The Hartree–Fock weight in H₂GeNH, from energy moments

H₂GeNH has a symmetric H₂Ge–N unit in the yz plane, with z pointing from Ge to N, and H′ turned about z by τ from the +y side. It has Ge–H = 1.54 Å, Ge–N = 1.71 Å, N–H′ = 1.03 Å, ∠HGeN = 123°, ∠GeNH′ = 109° and τ = 0°. Ĥ is the Coulomb Hamiltonian of 8 electrons (34 more are frozen) in 7 orbitals: 14a′² 15a′² 16a′² 5a″² of Hartree–Fock (RHF) in cc-pVDZ, and the span of their 3 most occupied MP2 natural virtuals. Its rounded integrals define a finite-basis problem, not the continuum one. Energies are in mEh, with totals counted from E(RHF) = −2131.453 Eh. The Fock levels are 14a′ −557 (42% on N), 15a′ −497 (48% on H), 16a′ −404 (76% on N), 5a″ −355 (67% on N), 6a″ 223 (60% on Ge), 17a′ 467 (44% on Ge) and 18a′ 673. Percentages are uncertified weights of orbitals on sets of like atoms and, below, of vectors in excitations i → a of the RHF determinant (only the largest are listed).

ψ is the lowest of 260 ¹A′ states (in Cs), with energy E₀. Bound w = |⟨Φ|ψ⟩|², for the RHF determinant Φ, from its Lanczos coefficients a_k (diagonal) and b_k, which encode its energy moments, and a sharp floor under the second level. Bounds are rounded outwards. Widths are taken from the printed bounds; other table entries, intermediate steps and diagnostics use unrounded values.

As exceptions, (V/D)², the share of the variance and the share of the slack come from the printed numbers.

The second ¹A′ level (81% 5a″ → 6a″), rounded down, is β = 282. A verified Cholesky factorization of Ĥ − β plus a rank-one term proves that only ψ lies below it (this step needs the whole matrix, and is not timed below). So w is Φ's whole weight below 282. These are the heaviest excitations in ψ, each with the norm V and mean energy D of its part of ĤΦ, and the first-order weight (V/D)² (all uncertified):
excitation | coupling V | energy D | (V/D)² | weight in ψ
5a″² → 6a″² | 136 | 620 | 0.048 | 0.024
16a′ 5a″ → 6a″ 17a′ | 129 | 996 | 0.017 | 0.0070
16a′ 5a″ → 6a″ 18a′ | 121 | 1204 | 0.010 | 0.0037
15a′ 5a″ → 6a″ 17a′ | 91 | 1131 | 0.0065 | 0.0028
14a′ 5a″ → 6a″ 18a′ | 111 | 1369 | 0.0066 | 0.0027

Their V² make up 53% of the variance, b₁² = 365.98². With a₁ = 0, Cantelli's inequality gives w ≥ 282²/(282² + 365.98²) ≈ 0.372. Next, a₂ = 1757.76, so the Ritz values are 878.88 ∓ √(878.88² + 365.98²) = −73.16 and 1830.92. As E₀ is below the first, averaging (Ĥ − 1830.92)² in Φ gives w ≤ (365.98² + 1830.92²)/1904.08² ≈ 0.962 (Gauss). For the other side, the pivots of the Lanczos matrix minus β start from d₁ = −282, with d₂ = 1757.76 − 282 + 365.98²/282 = 1950.7. Closing the chain with a* = β + b₂²/d₂ = 282 + 676.86²/1950.7 = 516.9 makes β an eigenvalue, with the levels −116.4, 282 and 2109 (Gauss–Radau) and the lowest eigenvector (1, −0.3181, 0.3400). No spectrum with these moments has less weight below β (Chebyshev–Markov–Stieltjes), so w ≥ 1/(1 + 0.3181² + 0.3400²) ≈ 0.821.

Repeating this for 8 steps (1 ms to find a_k and b_k), the lowest levels also enclose E₀ (Lehmann, Ritz). The last column uses the uncertified w = 0.94066:
k | a_k | b_k | d_k | a* | E₀ ≥ | E₀ ≤ | w ≥ | w ≤ | width/(1 − w)
1 | 0 | 366 | −282 | −193 | −475.0 | 0 | 0.372 | 1 | 11
2 | 1758 | 677 | 1951 | 517 | −116.5 | −73.1 | 0.821 | 0.962 | 2.4
3 | 2460 | 1050 | 1943 | 849 | −88.6 | −80.7 | 0.916 | 0.951 | 0.59
4 | 1969 | 977 | 1120 | 1134 | −85.4 | −83.0 | 0.931 | 0.945 | 0.24
5 | 2818 | 1172 | 1683 | 1098 | −84.29 | −83.66 | 0.9378 | 0.9420 | 0.071
6 | 2772 | 1516 | 1675 | 1653 | −84.06 | −83.82 | 0.9394 | 0.9412 | 0.030
7 | 3576 | 986 | 1922 | 788 | −83.933 | −83.888 | 0.94037 | 0.94079 | 0.0071
8 | 2468 | 1081 | 1681 | 977 | −83.909 | −83.898 | 0.94060 | 0.94071 | 0.0019

At k = 3, 70% of the slack is in the lower bound, whose spectrum puts 0.043 at 282. The true second level has 0.00028, and the heaviest excited levels have 0.0085 at 509 (68% 5a″² → 6a″²), 0.0039 at 1267 (22% 14a′ 5a″ → 6a″ 18a′) and 0.0059 at 1790 (14% 14a′² → 18a′²), uncertified. Lowering β to 99 or −11 would leave w ≥ 0.846 or 0.547. Knowing E₀ = −83.90 would give Eckart's w ≥ 282/365.90 ≈ 0.770, and Gordon's w ≤ 1/(1 + (83.90/365.98)²) ≈ 0.951, and then [0.923, 0.944] at k = 2, [0.9365, 0.9414] at k = 3 and [0.9395, 0.9409] at k = 4.

Varying N–H′, with new orbitals each time:
N–H′ | b₁ | a₂ | b₂ | β | w ≥ (Cantelli) | w at k = 2 | w later | heaviest excitation
0.90 Å | 356 | 1733 | 676 | 281 | 0.384 | [0.823, 0.963] | [0.9387, 0.9431] at k = 5 | 2.4% 5a″² → 6a″²
1.03 Å | 366 | 1758 | 677 | 282 | 0.372 | [0.821, 0.962] | [0.9378, 0.9420] at k = 5 | 2.4% 5a″² → 6a″²
1.20 Å | 376 | 1717 | 665 | 280 | 0.356 | [0.813, 0.959] | [0.9340, 0.9379] at k = 5 | 2.4% 5a″² → 6a″²
1.40 Å | 380 | 1590 | 653 | 274 | 0.342 | [0.793, 0.952] | [0.9237, 0.9274] at k = 5 | 2.3% 5a″² → 6a″²
1.60 Å | 380 | 1474 | 664 | 210 | 0.234 | [0.713, 0.945] | [0.9064, 0.9084] at k = 6 | 2.3% 5a″² → 6a″²